Casimir bounds for a Heisenberg magnet on an infinite decorated chain of three sites per cell

Site i has spin sᵢ and spin vector Sᵢ (ħ = 1). H is the sum of h over all shifts of the site numbers by multiples of 3. Enclose the ground-state energy per cell, e₀, for
  (a) h = S₁·S₂ + S₁·S₃ + S₁·S₅ + S₂·S₃ + S₂·S₅, with all spins 1/2
  (b) h = S₁·S₂ + 2S₁·S₃ + 2S₁·S₅ + 2S₂·S₃ + 2S₂·S₅, with all spins 1/2
  (c) h = 2S₁·S₂ + 2S₁·S₃ + S₁·S₅ + 2S₂·S₃ + S₂·S₅, with all spins 1/2

Bounds are rounded outwards (lower ones down, upper ones up). Percentages come from the rounded numbers as printed.

(a) Giving each term its own lowest eigenvalue, e₀ ≥ −15/4. Larger blocks can do better, and the addition of angular momenta solves some of them. Translates of a term count as the same term.

If the spins of two groups of sites add up to p ≥ q, the scalar product of their spin vectors is at least −q(p + 1). Allowing stars (a site with some of its neighbours), write h as the sum of the left sides in
  (1/2)S₁·(S₂ + S₃ + S₅) ≥ −(1/2)·(1/2)·(5/2) = −5/8
  (1/2)S₅·(S₁ + S₂ + S₄ + S₆ + S₈) ≥ −(1/2)·(1/2)·(7/2) = −7/8
  (1/2)S₃·(S₁ + S₂) ≥ −(1/2)·(1/2)·2 = −1/2
The shared terms add up: 1/2 + 1/2 = 1 for S₁·S₂, S₁·S₃, S₁·S₅, S₂·S₃; (1/2)·2 = 1 for S₂·S₅. So e₀ ≥ −2.

Over all pairs of a group with total spin S, Σ Sᵢ·Sⱼ = [S(S+1) − Σ sᵢ(sᵢ+1)]/2. Allowing fully connected groups, write h as the sum of the left sides in
  (1/3)S₁·(S₃ + S₅) ≥ −(1/3)·(1/2)·2 = −1/3
  (1/3)S₅·(S₁ + S₂ + S₆ + S₈) ≥ −(1/3)·(1/2)·3 = −1/2
  (2/3)[S₁·S₂ + S₁·S₃ + S₂·S₃] ≥ (2/3)(3/4 − 3·(3/4))/2 = −1/2
  (1/3)[S₁·S₂ + S₁·S₅ + S₂·S₅] ≥ (1/3)(3/4 − 3·(3/4))/2 = −1/4
Here 1/3 + 2/3 = 1 for S₁·S₃, S₂·S₃; 1/3 + 1/3 + 1/3 = 1 for S₁·S₅; (1/3)·2 + 1/3 = 1 for S₂·S₅; 2/3 + 1/3 = 1 for S₁·S₂. So e₀ ≥ −19/12 ≥ −1.5834. Allowing bipartite blocks (two groups with every bond between them) gains nothing.

For an upper bound, take the state, repeated every six sites, with
  S₄ + S₅ (spin 1) and S₆ + S₈ (spin 1) coupled to spin 0, with scalar product −2
  the singlet S₁·S₃ = −3/4
In a group of sites at its largest spin p, Sᵢ acts as sᵢ/p times the group's spin, and an inner bond gives sᵢsⱼ. A bond between separate factors of the state gives ⟨Sᵢᶻ⟩⟨Sⱼᶻ⟩. Two cells give e₀ ≤ [−3/4 + 1/4 − 1/2 − 1/2 − 1/2 − 1/2]/2 = −5/4 = −1.25.

Hence −1.5834 ≤ e₀ ≤ −1.25, a gap of 27% of the trial energy's depth below the spectrum's mean (at 0). A ring of 12 sites gives −1.411 (uncertified).

(b) Term by term, e₀ ≥ −27/4.

Allowing stars, write h as the sum of the left sides in
  S₁·(S₃ + S₅) ≥ −(1/2)·2 = −1
  S₅·(S₁ + S₂ + S₄ + S₆ + S₈) ≥ −(1/2)·(7/2) = −7/4
  S₃·(S₁ + S₂) ≥ −1
Here 1 + 1 = 2 for S₁·S₃, S₁·S₅, S₂·S₃; 1·2 = 2 for S₂·S₅. So e₀ ≥ −15/4 = −3.75.

Allowing fully connected groups, write h as the sum of the left sides in
  S₁·(S₃ + S₅) ≥ −1
  S₅·(S₁ + S₂ + S₆ + S₈) ≥ −(1/2)·3 = −3/2
  S₁·S₂ + S₁·S₃ + S₂·S₃ ≥ (3/4 − 3·(3/4))/2 = −3/4
Here 1 + 1 = 2 for S₁·S₃, S₁·S₅, S₂·S₃; 1·2 = 2 for S₂·S₅. So e₀ ≥ −13/4 = −3.25. Allowing bipartite blocks gains nothing.

For an upper bound, take the state, repeated every six sites, with
  S₆ + S₈ (spin 1) and S₄ + S₅ (spin 1) coupled to spin 0, with scalar product −2
  the singlet S₁·S₃ = −3/4
Two cells give e₀ ≤ [2·(−3/4) + 1/4 + 2·(−1/2) + 2·(−1/2) + 2·(−1/2) + 2·(−1/2)]/2 = −21/8 = −2.625.

Hence −3.25 ≤ e₀ ≤ −2.625, a gap of 24% of the trial energy's depth below the spectrum's mean (at 0). A ring of 12 sites gives −3.006.

(c) Term by term, e₀ ≥ −6.

Allowing stars, write h as the sum of the left sides in
  (1/2)S₁·(S₂ + S₃) ≥ −1/2
  (1/2)S₁·(S₂ + S₃ + S₅) ≥ −(1/2)·(1/2)·(5/2) = −5/8
  (1/2)S₂·(S₁ + S₃) ≥ −1/2
  (1/2)S₅·(S₁ + S₂ + S₄ + S₆ + S₈) ≥ −(1/2)·(1/2)·(7/2) = −7/8
  S₃·(S₁ + S₂) ≥ −1
Here 1/2 + 1/2 + 1/2 + 1/2 = 2 for S₁·S₂; 1/2 + 1/2 + 1 = 2 for S₁·S₃, S₂·S₃; 1/2 + 1/2 = 1 for S₁·S₅; (1/2)·2 = 1 for S₂·S₅. So e₀ ≥ −7/2 = −3.5.

Allowing fully connected groups, write h as the sum of the left sides in
  (1/3)S₁·(S₃ + S₅) ≥ −(1/3)·(1/2)·2 = −1/3
  (1/3)S₅·(S₁ + S₂ + S₆ + S₈) ≥ −(1/3)·(1/2)·3 = −1/2
  (5/3)[S₁·S₂ + S₁·S₃ + S₂·S₃] ≥ (5/3)(3/4 − 3·(3/4))/2 = −5/4
  (1/3)[S₁·S₂ + S₁·S₅ + S₂·S₅] ≥ (1/3)(3/4 − 3·(3/4))/2 = −1/4
Here 1/3 + 5/3 = 2 for S₁·S₃, S₂·S₃; 1/3 + 1/3 + 1/3 = 1 for S₁·S₅; (1/3)·2 + 1/3 = 1 for S₂·S₅; 5/3 + 1/3 = 2 for S₁·S₂. So e₀ ≥ −7/3 ≥ −2.3334. Allowing bipartite blocks gains nothing.

For an upper bound, take the state, repeated every six sites, with
  S₃ + S₅ (spin 1) and S₁ + S₂ (spin 1) coupled to spin 0, with scalar product −2
  the singlet S₄·S₆ = −3/4
Two cells give e₀ ≤ [2·(1/4) + 2·(−1/2) − 1/2 + 2·(−1/2) − 1/2 + 2·(−3/4)]/2 = −2.

Hence −2.3334 ≤ e₀ ≤ −2, a gap of 17% of the trial energy's depth below the spectrum's mean (at 0). A ring of 12 sites gives −2.143.